A ground-state bootstrap for a spin-½ chain with XIX, XIZ and XZ terms

Each site n ∈ ℤ has a spin ½, with Pauli matrices Xₙ, Yₙ, Zₙ, and

H = Σₙ [XₙXₙ₊₂ − 2 XₙZₙ₊₂ − 1.5 XₙZₙ₊₁].

Without a trial state, bound ⟨XₙZₙ₊₂⟩ and the energy per site, e, in every translation-invariant ground state.

Bounds are rounded outwards (lower ones down, upper ones up). Widths and percentages come from the printed bounds.

A ground state is stationary and no local operator A can lower its energy, so ⟨[H, A]⟩ = 0 and ⟨A†[H, A]⟩ ≥ 0. Here

[H, Xₙ] = 2i(−1.5Xₙ₋₁Yₙ − 2Xₙ₋₂Yₙ),
[H, Yₙ] = 2i(1.5Xₙ₋₁Xₙ − 1.5ZₙZₙ₊₁ + 2Xₙ₋₂Xₙ + Xₙ₋₂Zₙ + ZₙXₙ₊₂ − 2ZₙZₙ₊₂),
[H, Zₙ] = 2i(1.5YₙZₙ₊₁ − Xₙ₋₂Yₙ − YₙXₙ₊₂ + 2YₙZₙ₊₂).

A semidefinite program over locally translation-invariant density matrices on four spins gives only ⟨XₙZₙ₊₂⟩ ≥ −1. Each line adds one equation, or the real part of one inequality, rescaled and with its strings translated to the origin. It was picked for its gain and brevity, from up to 12 violated ones tried at that step. Its value at the previous optimum and the program's new bound follow.
- A = Y₁X₂: ⟨3X₁Z₂ − 4X₁X₃ + 12X₁Z₃⟩ ≥ 0 (was −12.00), and now ⟨XₙZₙ₊₂⟩ ≥ −0.378.
- A = 3X₁ − Z₁: ⟨9X₁X₂ + 30X₁Z₂ + 9Z₁Z₂ + 8X₁X₃ + 34X₁Z₃ − 6Z₁X₃ + 12Z₁Z₃⟩ ≥ 0 (was −18.72), and now ⟨XₙZₙ₊₂⟩ ≥ −0.301.
- A = 2X₂ + iX₁Y₂ + iZ₁Y₂: ⟨19X₁X₂ − 8X₁Z₂ − 3Z₁Z₂ + 16X₁X₃ − 42X₁Z₃ − 2Z₁X₃ + 4Z₁Z₃⟩ ≤ −12 (was 1.07), and now ⟨XₙZₙ₊₂⟩ ≥ −0.171.
- A = 2X₁X₂ − X₁Z₂ − 2Z₁X₂: ⟨9X₁X₂ + 15X₁Z₂ − 3Z₁Z₂ + 2X₁X₃ + 30X₁Z₃ − 6Z₁X₃ + 12Z₁Z₃⟩ ≥ 0 (was −4.82), and now ⟨XₙZₙ₊₂⟩ ≥ −0.117.

Starting afresh from e ≤ 2.563:
- A = 2Y₁ − iY₁Y₂ + 2iZ₁Z₂: ⟨11X₁X₂ − 35X₁Z₂ − 8Z₁X₂ + 19Z₁Z₂ + 24X₁X₃ − 48X₁Z₃ − 2Z₁X₃ + 4Z₁Z₃ + 8X₁X₄ − 16X₁Z₄⟩ ≤ −12 (was 85.51), and now e ≤ 0.790.
- A = X₁X₂ + 2Y₁Y₂ + 2Z₁Z₂: ⟨16X₁X₂ + 3X₁Z₂ − 6Z₁X₂ − 32X₁X₃ + 34X₁Z₃ + 16X₁X₄ − 24X₁Z₄⟩ ≥ 0 (was −58.70), and now e ≤ 0.315.
- A = X₂ − Z₂ + iX₁Y₂: ⟨X₁X₂ − 15X₁Z₂ − 3Z₁Z₂ + 4X₁X₃ − 12X₁Z₃ + 2Z₁X₃ − 4Z₁Z₃ − 4X₁X₄ + 8X₁Z₄⟩ ≤ −6 (was 14.01), and now e ≤ −0.130.
The short conditions tried left ⟨XₙZₙ₊₂⟩ ≤ 1 almost or wholly unchanged.

The state may be averaged over complex conjugation and over the Pauli strings that commute with H, which settles many equations. With the remaining ones that fit the window (for single strings A within it), and the inequalities of all A on k adjacent spins, the bounds are as follows. Widths are those of e, relative to the estimate |e| ≈ 2.08051 from the trial state below.

spins | k | equations | ⟨XₙZₙ₊₂⟩ | e | width / |e| | time
3 | 1 | 1 | −0.411 to 1 | −2.563 to 0.001 | 123% | 0.04 s
4 | 2 | 1 | −0.010 to 1 | −2.563 to −0.530 | 98% | 0.07 s
5 | 3 | 14 | 0.254 to 0.645 | −2.175 to −1.442 | 35% | 0.5 s
6 | 3 | 40 | 0.277 to 0.627 | −2.1640 to −1.447 | 34% | 7 s

A matrix-product state of bond dimension 32 has ⟨XₙZₙ₊₂⟩ = 0.4794 and proves e ≤ −2.08051. On six spins:

conditions | ⟨XₙZₙ₊₂⟩
equations only | −0.641 to 0.649
equations, k = 1 | −0.332 to 0.649
equations, k = 2 | 0.024 to 0.649
equations, k = 3 | 0.277 to 0.627
e ≤ −2.08051 only | 0.358 to 0.628
equations, k = 3, e ≤ −2.08051 | 0.401 to 0.591

The interval from commutators, of width 0.350, is 1.3 times wider than the one from the trial energy, of width 0.270. On six spins positivity alone gives e ≥ −2.1678, and commutators raise that to −2.1640, closing about 4% of its gap to −2.08051. Without a trial state, the best bounds are 0.277 ≤ ⟨XₙZₙ₊₂⟩ ≤ 0.627 and −2.1640 ≤ e ≤ −1.447. They come from the first table's row for six spins. The programs' certificates are not printed.